From density inequalities to an energy bound: Ni²²⁺

Ni²²⁺ (carbon-like nickel) has 6 electrons and a fixed nucleus, with H = Σᵢ(−½∇ᵢ² − 28/rᵢ) + W (continuum, nonrelativistic, atomic units), where W sums 1/rᵢⱼ over 15 pairs. A state with density ρ has kinetic energy T ≥ K∫ρ^(5/3) with K = 2.235 (Lieb–Thirring, with Frank, Hundertmark, Jex and Nam's constant), and ⟨W⟩ ≥ D(ρ) − C∫ρ^(4/3) with C = 1.68 (Lieb–Oxford), where D is the Hartree energy. Use them to bound Ni²²⁺'s lowest energy E.

Bounds are rounded outwards (lower ones down, upper ones up). Gaps and percentages come from the printed numbers.

The Hartree–Fock determinant 1s² 2s² 2p² ³P gives E ≤ −1087.7. It has T = 1087.8 against K∫ρ^(5/3) = 742.8, and a repulsion 29.5 below its Hartree energy against the allowance C∫ρ^(4/3) = 59.0 (ρ spherically averaged). So Lieb–Thirring gives away 345.0, or 32% of T, and Lieb–Oxford 29.5.

Without W, Lieb–Thirring gives E ≥ −1.471 × 28² × 6^(1/3) ≥ −2096, where the exact shells give −28²(2/2 + 4/8) ≥ −1176.0. To keep W, use D(ρ) ≥ ∫Vρ − D(σ), which drops D(ρ − σ) ≥ 0. Here σ is a sum of Gaussians of charges q and radii a, with the potential V = Σq erf(r/a)/r. Then E ≥ 6μ − D(σ) + ∫min[Kρ^(5/3) − Cρ^(4/3) − (28/r − V + μ)ρ], minimized over ρ at each point. With (q, a) = (0.05, 0.0027), (0.33, 0.013), (1.42, 0.04), (4.23, 0.11) and μ = −86, E ≥ −2004. That is still 828 below the bare shells.

Instead, apply Lieb–Thirring only to a share ε of T, just to tame the concave term, and keep the rest exact. As f(ρ) = εKρ^(5/3) − Cρ^(4/3) ≥ −C²ρ/(4εK), that costs about εT + 6C²/(4εK) = 1087.8ε + 1.89/ε, which suggests ε ≈ 0.042. The full bound is best at ε = 0.041, which leaves 6 electrons in h = −0.4795∇² − 28/r + V − C²/(0.164K), a shift of about 7.70. Then (q, a) = (0.39, 0.021), (1.39, 0.045), (4.2, 0.18) gives D(σ) ≤ 117.14 (the unrounded sum of self-energies near 2.89, 17.1, 39.1 and cross terms near 12.3, 10.2, 35.5) and, per electron, the lower bounds 1s² −357.00, 2s² −81.30, 2p² −78.11, so E ≥ −1032.82 − 117.14 ≥ −1150.0.

A better line under f is a tangent to its convex envelope g, taken at the local value of σ: f(ρ) ≥ g(σ) + g′(σ)(ρ − σ). For ε = 0.052, g = f above ρ = (C/(2εK))³ = 378, where the determinant has about 1.6 electrons. Now h = −0.474∇² − 28/r + V + g′(σ), with (q, a) = (0.23, 0.018), (1.48, 0.041), (4.3, 0.18). The tables give its terms at a few radii (adding V's parts as rounded), and then its filled levels beside the unscreened ones.

r | σ | V | g′(σ)
0.05 | 997 | 4.6 + 27.1 + 26.3 = 58.0 | −3.05
0.1 | 107 | 2.3 + 14.8 + 24.4 = 41.5 | −6.07
0.2 | 38.5 | 1.1 + 7.4 + 19.0 = 27.5 | −6.07
0.5 | 0.059 | 0.5 + 3.0 + 8.6 = 12.1 | −6.07

subshell | electrons | −28²/(1.896n²) | determinant's orbital energy | level ≥
1s | 2 | −414 | −352 | −351.19
2s | 2 | −103 | −75.6 | −79.78
2p | 2 | −103 | −73.4 | −77.28

With D(σ) ≤ 117.12 (the unrounded sum of self-energies near 1.17, 21.3, 41.0 and cross terms near 8.58, 6.17, 38.9) and ∫[σg′(σ) − g(σ)] ≤ 10.77, E ≥ −1016.50 − 117.12 − 10.77 ≥ −1144.4. Other shares, with σ refitted, give:

ε | constant shift: E ≥ | tangent: E ≥ | gain
0.01 | −1258.6 | −1258.6 | none
0.03 | −1154.4 | −1153.5 | 0.9
0.1 | −1195.1 | −1155.7 | 39.4
0.2 | −1332.6 | −1195.0 | 137.6

Evaluating each step in the determinant splits the gap (uncertified):

step | constant, ε = 0.041 | tangent, ε = 0.052
Lieb–Oxford | 29.50 | 29.50
Lieb–Thirring on εT | 14.15 | 17.94
replacing f by a line | 17.64 | 8.41
D(ρ − σ) | 0.03 | 0.03
the rest (orbital relaxation, mesh and rounding) | 0.98 | 0.82

The pointwise, constant and tangent bounds miss the determinant by 84%, 5.7% and 5.2% of its energy. In the last, Lieb–Oxford causes 52% of the gap. The bound −1144.4 closes 36% of the bare shells' gap. Onsager's smearing, which needs no share of T, gives the best bound, E ≥ −1109.3. The pointwise, constant and tangent bounds took 0.3, 0.6 and 2 seconds, but the constant one started from the σ of Onsager's bound, which took 1.